A one-dimensional mixture of four Bose gases with contact repulsion

Spinless particles fill an infinite line, with ħ = 1, total density 1 and pair potentials λc δ(x − x′). We bound the ground-state energy per particle, E, at λ = 0.02, 0.1, 0.5 and 2.

Species | Density | Mass | c with A | c with B | c with C | c with D
A (boson) | 0.2 | 1 | 8 | 4 | 2 | 0
B (boson) | 0.1 | 2 | 4 | 4 | 2 | 2
C (boson) | 0.1 | 0.5 | 2 | 2 | 3 | 3
D (boson) | 0.6 | 5 | 0 | 2 | 3 | 8

Bounds on E and e(γ) are rounded outwards (lower ones down, upper ones up). Gaps come from the printed numbers.

A Lieb–Liniger gas of density n, inverse mass μ and coupling g has the energy density μn³e(γ)/2, with γ = g/(μn). Here e rises from γ at weak coupling to π²/3, and is enclosed from its integral equation, at the unrounded γ. The lowest state of any symmetry is bosonic, so this is a lower bound for any set of species that share μ and g. Split H into such pieces, where the μ's of those that hold a species add to at most its 1/mass, and the g's of those that hold a pair to at most its λc. The pieces' energies add to a lower bound.

λ | Piece | n | μ | g | γ | e(γ) ≥ | Energy
0.02 | BCD | 0.8 | 0.064 | 0.04 | 0.781 | 0.5271 | 0.008636
0.02 | AB | 0.3 | 0.37 | 0.04 | 0.360 | 0.2769 | 0.001383
0.02 | CD | 0.7 | 0.027 | 0.02 | 1.06 | 0.6673 | 0.003090
0.02 | A | 0.2 | 0.63 | 0.12 | 0.952 | 0.6156 | 0.001551
0.02 | D | 0.6 | 0.109 | 0.1 | 1.53 | 0.8740 | 0.010289
So E ≥ 0.02494. Unused coupling: AB 0.04, AC 0.04.
0.1 | BCD | 0.8 | 0.076 | 0.2 | 3.29 | 1.425 | 0.02772
0.1 | AB | 0.3 | 0.404 | 0.2 | 1.65 | 0.9219 | 0.00503
0.1 | CD | 0.7 | 0.029 | 0.1 | 4.93 | 1.756 | 0.00873
0.1 | A | 0.2 | 0.596 | 0.6 | 5.03 | 1.774 | 0.00423
0.1 | D | 0.6 | 0.095 | 0.5 | 8.77 | 2.215 | 0.02273
So E ≥ 0.0684. Unused coupling: AB 0.2, AC 0.2.
0.5 | BCD | 0.8 | 0.16 | 1 | 7.81 | 2.128 | 0.0872
0.5 | AB | 0.3 | 0.34 | 1 | 9.80 | 2.296 | 0.0105
0.5 | AC | 0.3 | 0.18 | 0.22 | 4.07 | 1.599 | 0.0039
0.5 | CD | 0.7 | 0.027 | 0.278 | 14.7 | 2.560 | 0.0119
0.5 | A | 0.2 | 0.48 | 2.78 | 29.0 | 2.880 | 0.0055
0.5 | C | 0.1 | 1.633 | 0.002 | 0.0122 | 0.01168 | 0.00001
0.5 | D | 0.6 | 0.013 | 2.722 | 349 | 3.252 | 0.0046
So E ≥ 0.123. Unused coupling: AB 1, AC 0.78, CD 0.222.
2 | ABC | 0.4 | 0.28 | 0.88 | 7.86 | 2.132 | 0.0191
2 | BCD | 0.8 | 0.2 | 3.12 | 19.5 | 2.711 | 0.1388
2 | AB | 0.3 | 0.02 | 4 | 667 | 3.270 | 0.0009
2 | AC | 0.3 | 0.7 | 1.97 | 9.38 | 2.265 | 0.0214
2 | C | 0.1 | 0.82 | 0.03 | 0.366 | 0.2805 | 0.0001
So E ≥ 0.180. Unused coupling: AA 9.15, AB 3.12, AC 1.15, BD 0.88, CD 2.88, DD 12.88.

From above, a group of species shares one Lieb–Liniger wavefunction, with μ averaged over its particles and g over its pairs. Groups that overlap are independent, and add the mean field λc n n′ for each two of their species. Separate domains divide the line; n is then the density inside one, and its energy is weighted by its share.

λ | Group | Domain (share) | n | μ | g | γ | e(γ) ≤ | Energy
0.02 | AB | 1 (1) | 0.3 | 5/6 | 26/225 | 0.462 | 0.3426 | 0.003854
0.02 | C | 1 (1) | 0.1 | 2 | 0.06 | 0.300 | 0.2361 | 0.000236
0.02 | D | 1 (1) | 0.6 | 0.2 | 0.16 | 1.33 | 0.7925 | 0.017118
Mean field adds 0.007200, so E ≤ 0.02841.
0.1 | A | 1 (0.81) | 20/81 | 1 | 0.8 | 3.24 | 1.414 | 0.00862
0.1 | D | 1 (0.81) | 20/27 | 0.2 | 0.8 | 5.40 | 1.833 | 0.06035
0.1 | B | 2 (0.19) | 10/19 | 0.5 | 0.4 | 1.52 | 0.8705 | 0.00603
0.1 | C | 2 (0.19) | 10/19 | 2 | 0.3 | 0.285 | 0.2257 | 0.00625
Mean field adds 0.01053, so E ≤ 0.0918.
0.5 | A | 1 (0.74) | 10/37 | 1 | 4 | 14.8 | 2.565 | 0.0187
0.5 | D | 1 (0.74) | 30/37 | 0.2 | 4 | 24.7 | 2.819 | 0.1112
0.5 | BC | 2 (0.26) | 10/13 | 1.25 | 1.375 | 1.43 | 0.8335 | 0.0616
So E ≤ 0.192.
2 | A | 1 (0.68) | 5/17 | 1 | 16 | 54.4 | 3.062 | 0.0265
2 | D | 1 (0.68) | 15/17 | 0.2 | 16 | 90.7 | 3.150 | 0.1471
2 | B | 2 (0.14) | 5/7 | 0.5 | 8 | 22.4 | 2.777 | 0.0354
2 | C | 3 (0.18) | 5/9 | 2 | 6 | 5.40 | 1.833 | 0.0566
So E ≤ 0.266.

Method | λ = 0.02 | λ = 0.1 | λ = 0.5 | λ = 2
E ≥, pieces of one species (0.03 s per λ) | 0.01972 | 0.0510 | 0.077 | 0.085
E ≥, pieces of up to two species (0.09 s) | 0.02454 | 0.0662 | 0.110 | 0.141
E ≥, pieces of up to three species (0.1 s) | 0.02494 | 0.0684 | 0.123 | 0.180
E ≥, pieces of up to four species (0.1 s) | 0.02494 | 0.0684 | 0.123 | 0.180
E ≤, all independent | 0.02853 | 0.0951 | 0.298 | 0.966
E ≤, one group | 0.03518 | 0.1421 | 0.430 | 0.729
E ≤, all apart | 0.05082 | 0.1718 | 0.396 | 0.578
E ≤, best grouping | 0.02841 | 0.0918 | 0.192 | 0.266
best gap/upper bound | 12% | 25% | 36% | 32%